Handy–Bessis bounds for the asymmetric double well 0.1x⁶ + 0.25x⁵ − 10x³ + 8x

A particle on the whole line has H = ½p² + V, with V = 0.1x⁶ + 0.25x⁵ − 10x³ + 8x and ħ = m = 1. V has a local minimum of −113 at x ≈ 3.07; a local minimum of −2.76 at x ≈ −0.519; a local maximum of 2.77 at x ≈ 0.520. Bound the lowest level, E₀.

Bounds, including derived ones, are rounded outwards (lower ones down, upper ones up). Widths come from the printed numbers.

The lowest state has no node, so μₜ = ∫xᵗψ dx are the moments of a positive measure. For a test function h, (H − E)h = R with
  R = −0.5h″ + (0.1x⁶ + 0.25x⁵ − 10x³ + 8x − E)h.
At E = E₀, ∫Rψ dx = 0. Taking h = xᵗ gives
  0.1μₜ₊₆ + 0.25μₜ₊₅ − 10μₜ₊₃ + 8μₜ₊₁ − Eμₜ − 0.5t(t − 1)μₜ₋₂ = 0
With μ₀ = 1, in terms of E, μ₁, μ₂, μ₃, μ₄ and μ₅,
  μ₆ = 10E − 80μ₁ + 100μ₃ − 2.5μ₅
  μ₇ = −25E + 200μ₁ + 10Eμ₁ − 80μ₂ − 250μ₃ + 100μ₄ + 6.25μ₅
  μ₈ = 10 + 62.5E − 500μ₁ − 25Eμ₁ + 200μ₂ + 10Eμ₂ + 545μ₃ − 250μ₄ + 84.375μ₅
  μ₉ = (−400 + 13500E − 107520μ₁ + 1000Eμ₁ − 8000μ₂ − 400Eμ₂ + 138200μ₃ + 160Eμ₃ + 8720μ₄ − 7375μ₅)/16

Their Hankel matrix must be positive. For instance,
  μ₄μ₆ − μ₅² = 10Eμ₄ − 80μ₁μ₄ + 100μ₃μ₄ − 2.5μ₄μ₅ − μ₅² ≥ 0
Where that fails, some h has R > 0, which the integral above forbids at E₀. At E = −110,
  h = x⁴ − 12x³ + 53x² − 102x + 72.32
  h″ = 12x² − 72x + 106
  R = 0.1x¹⁰ − 0.95x⁹ + 2.3x⁸ − 6.95x⁷ + 101.732x⁶ − 503.92x⁵ + 1034x⁴ − 1619.2x³ + 5008x² − 10605.44x + 7902.2
R is positive, with minimum 0.059 at x ≈ 3.08. As h > 0 too, the local energy E + R/h exceeds E, and E₀ > −110 (Barta).
At E = −100,
  h = x⁶ − 18.3x⁵ + 138x⁴ − 548.7x³ + 1213.08x² − 1414.18x + 679.52
  h″ = 30x⁴ − 366x³ + 1656x² − 3292.2x + 2426.16
  R = 0.1x¹² − 1.58x¹¹ + 9.225x¹⁰ − 30.37x⁹ + 167.133x⁸ − 1210.148x⁷ + 5155.007x⁶ − 12686.92x⁵ + 23537.2x⁴ − 51777.56x³ + 109166.56x² − 134335.74x + 66738.92
R is positive, with minimum 0.016 at x ≈ 2.77. Here h changes sign at x ≈ 2.65 and 3.52. Kept only where h < 0, so that hR < 0, the test function is a trial state of energy below E, so E₀ < −100.
The table has the best bounds found as more moments are used, each with an exactly checked h. Diagonalization guides the search for E. The interval's width is relative to the first excitation energy, E₁ − E₀ ≈ 14.5.

moments up to | matrix size | E₀ | width | seconds
x⁶ | 4 | ≥ −113.0 | — | 0.01
x⁸ | 5 | ≥ −113.0 | — | 0.01
x¹⁰ | 6 | ≥ −108.3 | — | 0.02
x¹² | 7 | [−108.1, −102.1] | 0.41 | 0.02
x¹⁴ | 8 | [−106.4, −103.2] | 0.22 | 0.03
x¹⁶ | 9 | [−106.0, −104.7] | 0.090 | 0.04
x²⁰ | 11 | [−105.50, −105.28] | 0.015 | 0.05
x²⁴ | 13 | [−105.442, −105.405] | 0.0026 | 0.08
x²⁸ | 15 | [−105.4342, −105.4277] | 4.5×10⁻⁴ | 0.1
x³² | 17 | [−105.4314, −105.43019] | 8.3×10⁻⁵ | 0.2
x⁴⁰ | 21 | [−105.430565, −105.430517] | 3.3×10⁻⁶ | 0.5

Any positive factor may multiply both the measure and the test function, which changes the recursion. With moments up to x¹⁶, and factors scaled to the diagonalized state's size:

factor | E₀ | width
exp(−0.01x²) | [−106.0, −104.7] | 0.090
exp(−0.03x²) | [−105.93, −104.7] | 0.085
exp(−0.07x²) | [−105.85, −104.6] | 0.086
exp(−0.0006x⁴) | [−106.0, −104.7] | 0.090
exp(−0.0015x⁴) | [−105.91, −104.7] | 0.083
exp(−0.004x⁴) | [−105.79, −104.7] | 0.075

With the factor exp(−0.004x⁴),
  R = −0.5h″ + 0.016x³h′ + (0.099872x⁶ + 0.25x⁵ − 10x³ + 0.024x² + 8x − E)h
  0.099872μₜ₊₆ + 0.25μₜ₊₅ − 10μₜ₊₃ + 0.008(2t + 3)μₜ₊₂ + 8μₜ₊₁ − Eμₜ − 0.5t(t − 1)μₜ₋₂ = 0
At E = −109,
  h = x⁶ − 10x⁵ + 30x⁴ − 10x³ − 55x² − 46x + 176.8
  h′ = 6x⁵ − 50x⁴ + 120x³ − 30x² − 110x − 46
  h″ = 30x⁴ − 200x³ + 360x² − 60x − 110
  R = 0.099872x¹² − 0.74872x¹¹ + 0.49616x¹⁰ − 3.49872x⁹ + 92.12704x⁸ − 311.384112x⁷ + 137.7973696x⁶ − 256.52x⁵ + 3631.92x⁴ − 3199.84x³ − 6538.7568x² − 3569.6x + 19326.2
R is positive, with minimum 0.95 at x ≈ 3.06. Also h > 0, so E₀ > −109.
At E = −103,
  h = x⁸ − 20x⁷ + 172x⁶ − 834x⁵ + 2515x⁴ − 4905.3x³ + 6188.1x² − 4747.95x + 1731.71
  h′ = 8x⁷ − 140x⁶ + 1032x⁵ − 4170x⁴ + 10060x³ − 14715.9x² + 12376.2x − 4747.95
  h″ = 56x⁶ − 840x⁵ + 5160x⁴ − 16680x³ + 30180x² − 29431.8x + 12376.2
  R = 0.099872x¹⁴ − 1.74744x¹³ + 12.177984x¹² − 50.293248x¹¹ + 242.83008x¹⁰ − 1575.8721216x⁹ + 7695.3329232x⁸ − 24847.8982624x⁷ + 59276.28184112x⁶ − 127163.2541x⁵ + 265048.6336x⁴ − 464908.118x³ + 584342.26104x² − 460469.27x + 172178.03
R is positive, with minimum 0.025 at x ≈ 2.81. Here h changes sign at x ≈ 2.59 and 3.54, so E₀ < −103.

moments up to | E₀ with this factor | width | seconds
x⁶ | ≥ −112.9 | — | 0.01
x⁸ | [−112.6, 80.8] | 13 | 0.03
x¹⁰ | [−108.5, −30.4] | 5.4 | 0.03
x¹² | [−107.7, −101.2] | 0.45 | 0.03
x¹⁴ | [−106.5, −103.9] | 0.18 | 0.03
x¹⁶ | [−105.79, −104.7] | 0.075 | 0.04
x²⁰ | [−105.479, −105.30] | 0.012 | 0.06
x²⁴ | [−105.444, −105.415] | 0.0020 | 0.09
x²⁸ | [−105.4340, −105.4291] | 3.4×10⁻⁴ | 0.2
x³² | [−105.43102, −105.43017] | 5.9×10⁻⁵ | 0.2
x⁴⁰ | [−105.430566, −105.430534] | 2.2×10⁻⁶ | 0.5

Together, these bounds put E₀ in [−105.430565, −105.430534]. E₀ is concave in the coefficient of x⁵ in V, with slope ⟨x⁵⟩. The same method gives E₀ ≥ −106.783802 at 0.245 and E₀ ≥ −104.098874 at 0.255. The chords to E₀ ≤ −105.430534 at 0.25 put ⟨x⁵⟩ in [266.3, 270.7], and diagonalization gives 268.5.

Let E* be the lowest level for V = 0.1x⁶ + 0.25x⁵ − 10x³ + 4x. With test functions exp(−0.004x⁴) h,
  R = −0.5h″ + 0.016x³h′ + (0.099872x⁶ + 0.25x⁵ − 10x³ + 0.024x² + 4x − E)h
  0.099872μₜ₊₆ + 0.25μₜ₊₅ − 10μₜ₊₃ + 0.008(2t + 3)μₜ₊₂ + 4μₜ₊₁ − Eμₜ − 0.5t(t − 1)μₜ₋₂ = 0
  μ₆ = (62500E − 250000μ₁ − 1500μ₂ + 625000μ₃ − 15625μ₅)/6242
  μ₇ = (−976562500E + 3906250000μ₁ + 390125000Eμ₁ − 1537062500μ₂ − 9781230000μ₃ + 3901250000μ₄ + 244140625μ₅)/38962564
At E = −122,
  h = x⁴ − 12.5x³ + 58x² − 118.4x + 89.86
  h′ = 4x³ − 37.5x² + 116x − 118.4
  h″ = 12x² − 75x + 116
  R = 0.099872x¹⁰ − 0.9984x⁹ + 2.667576x⁸ − 7.3248448x⁷ + 104.46249792x⁶ − 554.435x⁵ + 1259.248x⁴ − 2196.336x³ + 6598.55664x² − 14047.86x + 10904.92
R is positive, with minimum 0.079 at x ≈ 3.09. Also h > 0, so E* > −122.
At E = −112,
  h = x⁶ − 18.7x⁵ + 144x⁴ − 584.3x³ + 1317.6x² − 1566.17x + 767.17
  h′ = 6x⁵ − 93.5x⁴ + 576x³ − 1752.9x² + 2635.2x − 1566.17
  h″ = 30x⁴ − 374x³ + 1728x² − 3505.8x + 2635.2
  R = 0.099872x¹² − 1.6176064x¹¹ + 9.706568x¹⁰ − 32.3552096x⁹ + 172.6363472x⁸ − 1264.96133024x⁷ + 5577.94830224x⁶ − 14544.6771x⁵ + 29511.2856x⁴ − 67718.5468x³ + 140460.93208x² − 170589.46x + 84605.44
R is positive, with minimum 0.010 at x ≈ 2.76. Here h changes sign at x ≈ 2.60 and 3.53, so E* < −112.
Moments up to x⁴⁰ put E* in [−117.620822, −117.620787], and E* − E₀ in [−12.190288, −12.190222].